Bounds on the magnetization curve of the spin-1/2 Heisenberg antiferromagnet on a 4/13-depleted square lattice, J = (1, 1, 1)

Spins 1/2 sit on an infinite square lattice with 4/13 of its sites removed. Its 2D cell has nine sites (A, B1 to B4, C1 to C4), and C1(−1,0) is C1 shifted by (−1,0) cells. Each cell's twelve bonds form three symmetry classes:
class 1, J₁ = 1: B1–C4, B2–C1, B3–C3, B4–C2 (making dimers)
class 2, J₂ = 1: A–C1(−1,0), A–C2, A–C3(0,−1), A–C4(−1,−1) (making four-arm stars)
class 3, J₃ = 1: B1–B2, B1–B3, B2–B4, B3–B4 (making squares)
H = Σ J Sᵢ·Sⱼ − h Σ Sᶻᵢ counts each bond once, with ħ = 1. Bound the ground-state energy per site e at every h ≥ 0, and the field h* at which all spins become polarized.

Decimal bounds and ranges are rounded outwards (lower ends down, upper ends up). Gaps and the trial energy's size come from the rounded bounds.

Let c₁, c₂, c₃ be the mean of ⟨S·S⟩ over each class, and m that of ⟨Sᶻ⟩, which by site letter is m = (1/9)m(A) + (4/9)m(B) + (4/9)m(C). Then e = (4/9)c₁ + (4/9)c₂ + (4/9)c₃ − hm. A piece with total spin T has Tᶻ ≤ T, so any rising line under its levels, plotted against T, is an operator inequality in Tᶻ. Averaged over the piece's symmetry copies, it holds for these means in any state. S₁, S₂, … are a piece's spins as listed, and a sum of spins shares its letter with its quantum number.

The bond B1–C4 has levels −3/4, 1/4 at T = 0, 1, so c₁ ≥ max[−3/4, m(B) + m(C) − 3/4].
The bond A–C1(−1,0) likewise gives c₂ ≥ max[−3/4, m(A) + m(C) − 3/4].
The bond B1–B2 likewise gives c₃ ≥ max[−3/4, 2m(B) − 3/4].
(a) On the four-arm star {A, C2, C1(−1,0), C3(0,−1), C4(−1,−1)}, K = S₂+S₃+S₄+S₅ and T = S₁+K give S₁·K = (1/2)T(T+1) − (1/2)K(K+1) − 3/8. Its lowest level for each T is −1, −3/2, 1 at T = 1/2, 3/2, 5/2, and Tᶻ averages to m(A) + 4m(C). So
  4c₂ ≥ max[−3/2, (5/2)m(A) + 10m(C) − 21/4].
(b) On the three-arm star {B1, B2, B3, C4}, K = S₂+S₃+S₄ and T = S₁+K give S₁·K = (1/2)T(T+1) − (1/2)K(K+1) − 3/8. Its lowest level for each T is −3/4, −5/4, 3/4 at T = 0, 1, 2, and Tᶻ averages to 3m(B) + m(C). So
  c₁ + 2c₃ ≥ max[−5/4, 6m(B) + 2m(C) − 13/4].
(c) On the square {B1, B4, B2, B3} (opposite corners first), K = S₁+S₂, L = S₃+S₄ and T = K+L give K·L = (1/2)T(T+1) − (1/2)L(L+1) − (1/2)K(K+1). Its lowest level for each T is −2, −1, 1 at T = 0, 1, 2, and Tᶻ averages to 4m(B). So
  4c₃ ≥ max[−2, 4m(B) − 2, 8m(B) − 3].

Minimizing e under these, with c₁ ≤ 1/4, c₂ ≤ 1/4, c₃ ≤ 1/4, |m(A)| ≤ 1/2, |m(B)| ≤ 1/2 and |m(C)| ≤ 1/2, gives a broken line:
h | optimal c₁, c₂, c₃ | optimal m(A), m(B), m(C) | e ≥
0 to 1/2 | −3/4, −3/8, −1/4 | 1/2, 1/4, −1/4 | −11/18 − (1/18)h
1/2 to 4/5 | −2/3, −3/8, −7/24 | 1/2, 5/24, −1/8 | −16/27 − (5/54)h
4/5 to 2 | −1/3, −3/8, −11/24 | 0, 1/24, 3/8 | −14/27 − (5/27)h
2 to 3 | −1/8, −3/8, −1/4 | 0, 1/4, 3/8 | −1/3 − (5/18)h
above 3 | 1/4, 1/4, 1/4 | 1/2, 1/2, 1/2 | 1/3 − (1/2)h
As e is concave in h, and its slope is at least −1/2, only the corners need proof, each by a positive combination of the inequalities:
  h = 0: e = (2/9)c₁ + (4/9)c₂ + (2/9)(c₁ + 2c₃) ≥ −1/6 − 1/6 − 5/18 = −11/18
  h = 1/2: e = (1/18)(−m(A)) + (2/9)(c₁ − m(B) − m(C)) + (4/9)c₂ + (2/9)(c₁ + 2c₃) ≥ −1/36 − 1/6 − 1/6 − 5/18 = −23/36
  h = 4/5: e = (4/15)(c₁ − m(B) − m(C)) + (4/45)(c₂ − m(A) − m(C)) + (16/45)c₂ + (8/45)(c₁ + 2c₃) + (4/45)(c₃ − m(B)) ≥ −1/5 − 1/15 − 2/15 − 2/9 − 2/45 = −2/3
  h = 2: e = (4/9)(c₁ − m(B) − m(C)) + (4/27)(c₂ − m(A) − m(C)) + (8/45)c₂ + (2/135)(8c₂ − 5m(A) − 20m(C)) + (4/9)(c₃ − m(B)) ≥ −1/3 − 1/9 − 1/15 − 7/45 − 2/9 = −8/9
  h = 3: e = (4/9)(c₁ − m(B) − m(C)) + (4/27)(c₂ − m(A) − m(C)) + (4/9)(c₃ − 2m(B)) + (1/27)(8c₂ − 5m(A) − 20m(C)) ≥ −1/3 − 1/9 − 1/3 − 7/18 = −7/6

Trial states give upper bounds. In the cone state the spins have azimuth 0° at A, 0° at B1, 180° at B2, 180° at B3, 0° at B4, 0° at C1, 180° at C2, 0° at C3, 180° at C4, advancing by 180° and 180° per cell along the axes, and one polar angle θ. So e ≤ −(1/3) sin²θ + (1/3) cos²θ − (1/2)h cos θ, which is least at cos θ = (3/8)h, up to 1.
State 1 has each class-1 bond at its lowest level with T = Tᶻ = 0, and the other spins up: c₁ = −3/4, c₂ = 0, c₃ = 0 and m = 1/18, so e ≤ −1/3 − (1/18)h.
State 2 has each class-3 square at its lowest level with T = Tᶻ = 1, shared equally by its sites, and the other spins up: c₁ = 1/8, c₂ = 1/4, c₃ = −1/4 and m = 7/18, so e ≤ 1/18 − (7/18)h.
State 3 has all spins up: c₁ = 1/4, c₂ = 1/4, c₃ = 1/4 and m = 1/2, so e ≤ 1/3 − (1/2)h.

The pieces are added one at a time below. Gaps are relative to 0.333, the size of the trial energy at h = 0. The last column is what the inequalities allow once e is at most the trial energy, before that is rounded.
h | e ≥ from bonds | with (a) | with (b) | with (c) | e ≤ | gap | m over its saturated value
0 | −1.000 | −0.834 | −0.612 | −0.612 | −0.333 (state 1) | 84% | ≤ 0.56
0.5 | −1.000 | −0.855 | −0.639 | −0.639 | −0.361 (state 1) | 83% | ≤ 0.65
1 | −1.000 | −0.875 | −0.723 | −0.704 | −0.427 (cone) | 83% | ≤ 0.74
1.5 | −1.028 | −0.917 | −0.834 | −0.797 | −0.544 (cone) | 76% | ≤ 0.83
2 | −1.112 | −1.000 | −0.945 | −0.889 | −0.722 (state 2) | 50% | 0.11 to 0.89
2.5 | −1.195 | −1.084 | −1.056 | −1.028 | −0.919 (cone) | 33% | 0.29 to 0.99

Above h = 3 the lower bound equals the polarized state's energy, so h* ≤ 3. The cone is lower than that state up to h = 8/3. Small tilts εu, with u = 7, 4, −4, −4, 4, 3, −3, 3, −3 on A, B1, B2, B3, B4, C1, C2, C3, C4 and reversed with each step along the first or second axis, do better. As Σ(uᵢ − uⱼ)² is 196, 400 and 256 by class, they change a cell's energy by ε²/2 times hΣSᵢuᵢ² − ΣJSᵢSⱼ(uᵢ − uⱼ)² = (149/2)h − 213, which is negative for h < 426/149. So 2.859 ≤ h* ≤ 3.000.